Counting the bound states of the well r²e^(−r) + e^(−4r)

In the continuum in three dimensions, H = −∇² + V(r) (ħ = 1, mass ½), with V(r) = −10(r²e^(−r) + e^(−4r)). For E = 0, −2 and −3.3, limit the number N(ℓ) of levels below E with angular momentum ℓ, and the total Σ(2ℓ + 1)N(ℓ).

Limits and their constants are rounded outwards to the digits shown (lower ones down, upper ones up), before being turned into whole counts. The tables' limits and the percentages come from the printed numbers.

In t = ln r, N(ℓ) counts the levels of −d²/dt² − q below −λ², where λ = ℓ + ½ and q = r²(E − V). At E = 0, q = 10r⁴e^(−r) + 10r²e^(−4r), which peaks at r ≈ 4.0. As q ≤ 46.89 ≤ 7.5², only ℓ ≤ 6 can count (Hardy). Each nodal interval needs its own share of ∫q₊^p dt, where q₊ = max(q, 0) (Bargmann for p = 1, otherwise Glaser–Martin–Grosse–Thirring):
∫q₊ dt = 485/8 = 60.625, times 1/2, gives N ≤ 30.32/λ
∫q₊² dt = 1970.432484375, times 3/16, gives N ≤ 369.5/λ³
∫q₊⁴ dt ≈ 3045000, times 945/8192, gives N ≤ 351300/λ⁷
Solvable wells in t, with y ∝ r^b, give both limits. Pöschl and Teller's c + Ay/(1 + y)² has ⌈(√(A + b²/4) − 2√(λ² − c))/b − ½⌉ levels. A negative count means none. Interval arithmetic proves:
(a) Aimed at ℓ = 4, y = (r/3.9)^(5/2) allows q ≥ −17.56 + 256y/(1 + y)², so N ≥ ⌈5.9195 − 4√(λ² + 17.56)/5⌉.
(b) Aimed at ℓ = 0, y = (r/3.6)³ allows q ≥ −3.71 + 188y/(1 + y)², so N ≥ ⌈4.097 − 2√(λ² + 3.71)/3⌉.
(c) Aimed at ℓ = 4, y = (r/3.9)³ allows q ≤ 2.83 + 180y/(1 + y)², so N ≤ ⌈4.000 − 2√(λ² − 2.83)/3⌉ for λ² > 2.83.
(d) Aimed at ℓ = 0, y = (r/3.7)³ allows q ≤ 0.23 + 212y/(1 + y)², so N ≤ ⌈4.380 − 2√(λ² − 0.23)/3⌉.
The table has the three integral limits that depend on λ, which are to be rounded down, and the lettered ones, which are to be rounded up. Then come the range that all the limits prove, and the true N from a validated node count.
ℓ | p=1 | p=2 | p=4 | (a) | (b) | (c) | (d) | proved | N
0 | 60.7 | 2960 | 45000000 | 2.54 | 2.77 | none | 4.29 | 3–5 | 4
1 | 20.3 | 110 | 20600 | 2.35 | 2.46 | none | 3.44 | 3–4 | 3
2 | 12.2 | 23.7 | 576 | 2.01 | 1.99 | 2.77 | 2.75 | 3 | 3
3 | 8.67 | 8.62 | 54.7 | 1.55 | 1.43 | 1.96 | 2.07 | 2 | 2
4 | 6.74 | 4.06 | 9.41 | 1.0003 | 0.83 | 1.22 | 1.40 | 2 | 2
5 | 5.52 | 2.23 | 2.31 | 0.38 | 0.21 | 0.51 | 0.73 | 1 | 1
6 | 4.67 | 1.35 | 0.72 | −0.27 | −0.43 | −0.18 | 0.06 | 0 | 0
The total, 71, is bracketed by 3 + 9 + 15 + 14 + 18 + 11 = 70 and 5 + 12 + 15 + 14 + 18 + 11 = 75. For ℓ ≤ 6, Bargmann alone allows 397, and all the integrals 294. Numerically, as λ rises from ½, N drops at λ ≈ 1.376, 3.105, 4.684 and 6.162. These have Σλ ≈ 15.327 and Σλ³ ≈ 369.28, which are 51% and 99.9% of their Lieb–Thirring limits, 30.32 and 369.5.

At E = −2, q = 2r²(−1 + 5r²e^(−r) + 5e^(−4r)), which peaks at r ≈ 3.1 and vanishes at 4.71. As q ≤ 22.39 ≤ 5.5², only ℓ ≤ 4 can count. The integrals are about 19.9542, 316.35 and 113230, so N ≤ 9.978/λ, 59.32/λ³ and 13070/λ⁷.
Morse's c + A(2y − y²) has ⌈(√A − √(λ² − c))/|b| − ½⌉ levels.
(a) Aimed at ℓ = 3, y = (r/3.1)^(3/2) allows q ≥ −14.76 + 37(2y − y²), so N ≥ ⌈3.555 − 2√(λ² + 14.76)/3⌉.
(b) Aimed at ℓ = 0, y = (r/3.2)² allows q ≥ −2.8 + 24(2y − y²), so N ≥ ⌈1.949 − √(λ² + 2.8)/2⌉.
(c) Aimed at ℓ = 3, y = (r/3)⁴ allows q ≤ 2.78 + 80y/(1 + y)², so N ≤ ⌈1.792 − √(λ² − 2.78)/2⌉ for λ² > 2.78.
(d) Aimed at ℓ = 0, y = (r/2.8)⁴ allows q ≤ 0.17 + 108y/(1 + y)², so N ≤ ⌈2.146 − √(λ² − 0.17)/2⌉.
ℓ | p=1 | p=2 | p=4 | (a) | (b) | (c) | (d) | proved | N
0 | 19.96 | 475 | 1680000 | 0.97 | 1.07 | none | 2.01 | 2–3 | 2
1 | 6.66 | 17.6 | 765 | 0.80 | 0.82 | none | 1.43 | 1–2 | 1
2 | 3.992 | 3.80 | 21.5 | 0.49 | 0.44 | 0.87 | 0.92 | 1 | 1
3 | 2.86 | 1.39 | 2.04 | 0.09 | 0.009 | 0.26 | 0.41 | 1 | 1
4 | 2.22 | 0.66 | 0.35 | −0.39 | −0.46 | −0.29 | −0.09 | 0 | 0
The total, 17, is bracketed by 2 + 3 + 5 + 7 = 17 and 3 + 6 + 5 + 7 = 21.

At E = −3.3, q = −3.3r² + 10r⁴e^(−r) + 10r²e^(−4r), which peaks at r ≈ 2.7 and vanishes at 0.355, 0.806 and 3.75. As q ≤ 11.68 ≤ 3.5², only ℓ ≤ 2 can count. The integrals are about 8.4705, 71.612 and 7006.7, so N ≤ 4.236/λ, 13.43/λ³ and 808.3/λ⁷.
(a) Aimed at ℓ = 0, y = (r/2.7)² allows q ≥ −3.91 + 15(2y − y²), so N ≥ ⌈1.436 − √(λ² + 3.91)/2⌉.
(b) Aimed at ℓ = 2, y = (r/2.7)⁴ allows q ≤ 0.71 + 44y/(1 + y)², so N ≤ ⌈1.233 − √(λ² − 0.71)/2⌉ for λ² > 0.71.
(c) Aimed at ℓ = 0, y = (r/2.3)⁶ allows q ≤ 0.08 + 84y/(1 + y)², so N ≤ ⌈1.108 − √(λ² − 0.08)/3⌉.
ℓ | p=1 | p=2 | p=4 | (a) | (b) | (c) | proved | N
0 | 8.48 | 108 | 104000 | 0.41 | none | 0.98 | 1 | 1
1 | 2.83 | 3.98 | 47.4 | 0.19 | 0.62 | 0.62 | 1 | 1
2 | 1.70 | 0.86 | 1.33 | −0.16 | 0.06 | 0.29 | 0 | 0
The total is exactly 1 + 3 = 4.